Is Seidl's plan optimal for five particles with a Lorentzian repulsion?

On a continuous line, the unit cells from x = 0 to 11 have constant densities ρ = A 0.1, B 0.2, C 0.4, D 0.6, E 0.8, F 0.9, G 0.8, H 0.6, J 0.3, K 0.2, L 0.1. Pairs at distance d repel with w = 6.25/(d² + 6.25). V is the least mean repulsion of any plan, a joint distribution of the 5 positions with density ρ.

Bounds on V are rounded outwards (lower ones down, upper ones up), and percentages come from the printed numbers. Numbers after “at least” are rounded down, and those after “within” up.

With ∫xρ = 27.2 and ∫x²ρ ≈ 172.467, the mean d² of a pair is at most (1/2)(172.467 − 739.84/5) ≈ 12.25, which would need a fixed centre of mass. As w is falling and convex in d², V ≥ 3.378.

The running totals of ρ are 0.1, 0.3, 0.7, 1.3, 2.1, 3, 3.8, 4.4, 4.7, 4.9, 5. Seidl's plan puts particles where they reach t, t + 1, t + 2, t + 3 and t + 4, for t uniform in (0, 1), moving linearly through
t | positions | repulsion, at the unrounded positions
0 | 0, 3.5, 4.88, 6, 7.33 | 4.483
0.1 | 1, 3.67, 5, 6.13, 7.5 | 4.754
0.3 | 2, 4, 5.22, 6.38, 7.83 | 5.067
0.4 | 2.25, 4.13, 5.33, 6.5, 8 | 5.107
0.7 | 3, 4.5, 5.67, 6.88, 9 | 4.979
0.8 | 3.17, 4.63, 5.78, 7, 9.5 | 4.834
0.9 | 3.33, 4.75, 5.89, 7.17, 10 | 4.698
1 | 3.5, 4.88, 6, 7.33, 11 | 4.445
Integrating over t gives V ≤ 4.8840. The plan would be optimal if w were convex in d, but w is concave below d ≈ 1.44. The tangent at d = 2.5 stays under w down to 0, and using it on that stretch makes w convex and gives V ≥ 4.7355. The two differ because neighbours come within 1.13.

A plan on cell centres becomes a continuous one, with the same distances, when all particles slide together across their cells. This one gives V ≤ 4.961:
probability | cells | d | repulsion, rounded
0.1 | ADFFH | 3, 5, 5, 7, 2, 2, 4, 0, 2, 2 | 4.643
0.1 | BDFGH | 2, 4, 5, 6, 2, 3, 4, 1, 2, 1 | 4.873
0.1 | BEEGH | 3, 3, 5, 6, 0, 2, 3, 2, 3, 1 | 5.069
0.2 | CEFGJ | 2, 3, 4, 6, 1, 2, 4, 1, 3, 2 | 5.083
0.1 | CEFGK | 2, 3, 4, 7, 1, 2, 5, 1, 4, 3 | 4.638
0.1 | CEFHH | 2, 3, 5, 5, 1, 3, 3, 2, 2, 0 | 5.321
0.1 | DDFGJ | 0, 2, 3, 5, 2, 3, 5, 1, 3, 2 | 5.321
0.1 | DEFHL | 1, 2, 4, 7, 1, 3, 6, 2, 5, 3 | 4.505
0.1 | DEGGK | 1, 3, 3, 6, 2, 2, 5, 0, 3, 3 | 5.069

For a lower bound, take any plan and round each coordinate up or down at random, independently and without bias, to a mesh of spacing h. That adds a variance of h²/6 on average, so if w″ ≤ κ the repulsion rises by at most κh²/6 for each pair, or 5κh²/3 in all. Here w″ peaks at d² = 6.25, and κ = 0.08 suffices. Whatever the plan, each cell's weight goes equally to its ends, giving node occupations m. So for any potential u on the nodes, the rounded plan costs at least the mesh bound, Σmu + min(repulsion − Σu), minimized over all their configurations. For h = 1, with an optimal u rounded:
x = 0, 1, 2, 3, 4, 5, 6, 7, 8, 9, 10, 11: m = 0.05, 0.15, 0.3, 0.5, 0.7, 0.85, 0.85, 0.7, 0.45, 0.25, 0.15, 0.05; u = 0.125, 0.411, 0.844, 1.406, 1.81, 2.035, 2.003, 1.734, 1.215, 0.665, 0.269, 0
Rounded down, Σmu is 7.6905 and the minimum is −2.8362, with particles at 2, 4, 5, 7 and 7.

Finer meshes, with upper bounds from sliding plans across cells of side h (the best of which stands for V in gap/V), give
h | nodes | mesh bound | 5κh²/3, rounded up | V ≥ | V ≤ | gap/V | time
1 | 12 | 4.854 | 0.134 | 4.720 | 4.961 | 4.9% | 0.04 s
1/2 | 23 | 4.880 | 0.034 | 4.846 | 4.900 | 1.1% | 0.2 s
1/4 | 45 | 4.8824 | 0.0084 | 4.8740 | 4.8883 | 0.29% | 3 s

The best of these bounds are 4.8740 ≤ V ≤ 4.8840, so Seidl's plan is within 0.21%, but not proved optimal. Changing the range in w = s/(d² + s), and taking the better of the mesh h = 1/4 and the bounds from Seidl's plan:
s | V ≥ | V ≤ | Seidl's plan | which is
1 | 1.7810 | 1.7811 | 1.7811 | optimal, as the tangent at d = 1 leaves w unchanged at all its distances
2.25 | 2.9697 | 2.9887 | 2.9887 | within 0.64%, but not proved optimal
16 | 6.63530 | 6.64397 | 6.67053 | too high by at least 0.39%
56.25 | 8.4750 | 8.4795 | 8.5220 | too high by at least 0.50%